Handy–Bessis bounds for a superconducting island with Josephson energy −25 cos φ + 0.4 cos 2φ − 1.2 cos 3φ + 0.2 cos 4φ

A superconducting island has H = 4n² + V in units of its charging energy e²/2C, with V = −25 cos φ + 0.4 cos 2φ − 1.2 cos 3φ + 0.2 cos 4φ. The phase φ has period 2π, and n = −i d/dφ counts Cooper pairs, with no cut-off. V has a local minimum of −25.6 at φ = 0; a local maximum of 26.8 at φ = π. Bound the lowest level, E₀.

Bounds, including derived ones, are rounded outwards (lower ones down, upper ones up). Widths come from the printed numbers.

The lowest state has no node, so cₜ = ∫ψ cos tφ dφ are the moments of a positive measure. For a test function h, (H − E)h = R with
  R = −4h″ + (−25 cos φ + 0.4 cos 2φ − 1.2 cos 3φ + 0.2 cos 4φ − E)h.
At E = E₀, ∫Rψ dφ = 0. Taking h = cos tφ gives
  0.1cₜ₊₄ − 0.6cₜ₊₃ + 0.2cₜ₊₂ − 12.5cₜ₊₁ + [4t² − E]cₜ − 12.5cₜ₋₁ + 0.2cₜ₋₂ − 0.6cₜ₋₃ + 0.1cₜ₋₄ = 0
With c₀ = 1, in terms of E, c₁, c₂ and c₃,
  c₄ = 5E + 125c₁ − 2c₂ + 6c₃
  c₅ = 125 + 30E + 708c₁ + 10Ec₁ + 119c₂ + 33c₃
  c₆ = 748 + 170E + 4129c₁ + 60Ec₁ + 557c₂ + 10Ec₂ + 311c₃
  c₇ = 4244 + 1585E + 38980c₁ + 340Ec₁ + 2979c₂ + 60Ec₂ + 2190c₃ + 10Ec₃
  c₈ = 39592 + 9720E + 50E² + 234128c₁ + 4420Ec₁ + 32913c₂ + 320Ec₂ + 12928c₃ + 120Ec₃

Their Toeplitz matrix must be positive. Where that fails, some h has R > 0, which the integral above forbids at E₀. At E = −21,
  h = 2 + cos 2φ
  h″ = −4 cos 2φ
  R = 42.2 − 63.1 cos φ + 37.9 cos 2φ − 14.9 cos 3φ + 0.6 cos 4φ − 0.6 cos 5φ + 0.1 cos 6φ
R is positive, with minimum 2.2 at φ = 0. As h > 0 too, the local energy E + R/h exceeds E, and E₀ > −21 (Barta).
At E = −18.4,
  h = 21 + 24 cos φ + 13 cos 2φ + 2 cos 3φ + cos 4φ
  h″ = −24 cos φ − 52 cos 2φ − 18 cos 3φ − 16 cos 4φ
  R = 87.9 − 152.9 cos φ + 117.7 cos 2φ − 84.2 cos 3φ + 49.8 cos 4φ − 17.5 cos 5φ + 0.3 cos 6φ − 0.4 cos 7φ + 0.1 cos 8φ
R is positive, with minimum 0.80 at φ = 0. Also h > 0, so E₀ > −18.4.
At E = −12,
  h = −2 cos φ − cos 2φ
  h″ = 2 cos φ + 4 cos 2φ
  R = 24.8 − 19.3 cos φ − 1.9 cos 2φ + 11.9 cos 3φ + cos 4φ + 0.4 cos 5φ − 0.1 cos 6φ
R is positive, with minimum 1.2 at φ ≈ ±0.845. Here h changes sign at φ ≈ ±1.20. Kept only where h < 0, so that hR < 0, the test function is a trial state of energy below E, so E₀ < −12.
At E = −18.1,
  h = −19.7 − 32 cos φ − 13 cos 2φ − 3 cos 3φ − cos 4φ
  h″ = 32 cos φ + 52 cos 2φ + 27 cos 3φ + 16 cos 4φ
  R = 42.53 − 51.1 cos φ + 4.02 cos 2φ + 26.74 cos 3φ − 31.94 cos 4φ + 16.5 cos 5φ + 0.3 cos 6φ + 0.3 cos 7φ − 0.1 cos 8φ
R is positive, with minimum 1.2 at φ ≈ ±0.472. Here h changes sign at φ ≈ ±2.06, so E₀ < −18.1.
The table has the best bounds found as more moments are used, each with an exactly checked h. Diagonalization guides the search for E. The interval's width is relative to the first excitation energy, E₁ − E₀ ≈ 13.5.

moments up to | largest parity block | E₀ | width | seconds
harmonic 4 | 3 | [−25.7, 26.9] | 3.9 | 0.03
harmonic 6 | 4 | [−20.1, −14.0] | 0.45 | 0.03
harmonic 8 | 5 | [−18.38, −18.13] | 0.019 | 0.05
harmonic 10 | 6 | [−18.2708, −18.2683] | 1.9×10⁻⁴ | 0.06
harmonic 12 | 7 | [−18.269655, −18.269583] | 5.3×10⁻⁶ | 0.07
harmonic 14 | 8 | [−18.2696196, −18.2696180] | 1.2×10⁻⁷ | 0.09

Let E* be the lowest level for V = −25 cos φ + 0.2 cos 2φ − 1.2 cos 3φ + 0.2 cos 4φ. With test functions h,
  R = −4h″ + (−25 cos φ + 0.2 cos 2φ − 1.2 cos 3φ + 0.2 cos 4φ − E)h
  0.1cₜ₊₄ − 0.6cₜ₊₃ + 0.1cₜ₊₂ − 12.5cₜ₊₁ + [4t² − E]cₜ − 12.5cₜ₋₁ + 0.1cₜ₋₂ − 0.6cₜ₋₃ + 0.1cₜ₋₄ = 0
  c₄ = 5E + 125c₁ − c₂ + 6c₃
  c₅ = 125 + 30E + 709c₁ + 10Ec₁ + 125c₂ + 34c₃
  c₆ = 749 + 175E + 4260c₁ + 60Ec₁ + 590c₂ + 10Ec₂ + 323c₃
At E = −18.54,
  h = 20.8 + 23 cos φ + 13 cos 2φ + 2 cos 3φ + cos 4φ
  h″ = −23 cos φ − 52 cos 2φ − 18 cos 3φ − 16 cos 4φ
  R = 98.332 − 169.78 cos φ + 128.28 cos 2φ − 86.28 cos 3φ + 49.2 cos 4φ − 17.8 cos 5φ + 0.2 cos 6φ − 0.4 cos 7φ + 0.1 cos 8φ
R is positive, with minimum 0.96 at φ ≈ ±0.938. Also h > 0, so E* > −18.54.
At E = −18.2,
  h = −17.8 − 31 cos φ − 12 cos 2φ − 3 cos 3φ − cos 4φ
  h″ = 31 cos φ + 48 cos 2φ + 27 cos 3φ + 16 cos 4φ
  R = 64.04 − 89.1 cos φ + 28.34 cos 2φ + 15.06 cos 3φ − 30.86 cos 4φ + 16.3 cos 5φ + 0.5 cos 6φ + 0.3 cos 7φ − 0.1 cos 8φ
R is positive, with minimum 0.73 at φ ≈ ±0.412. Here h changes sign at φ ≈ ±1.98, so E* < −18.2.
Moments up to harmonic 14 put E* in [−18.3817982, −18.3817964], and E* − E₀ in [−0.1121802, −0.1121768].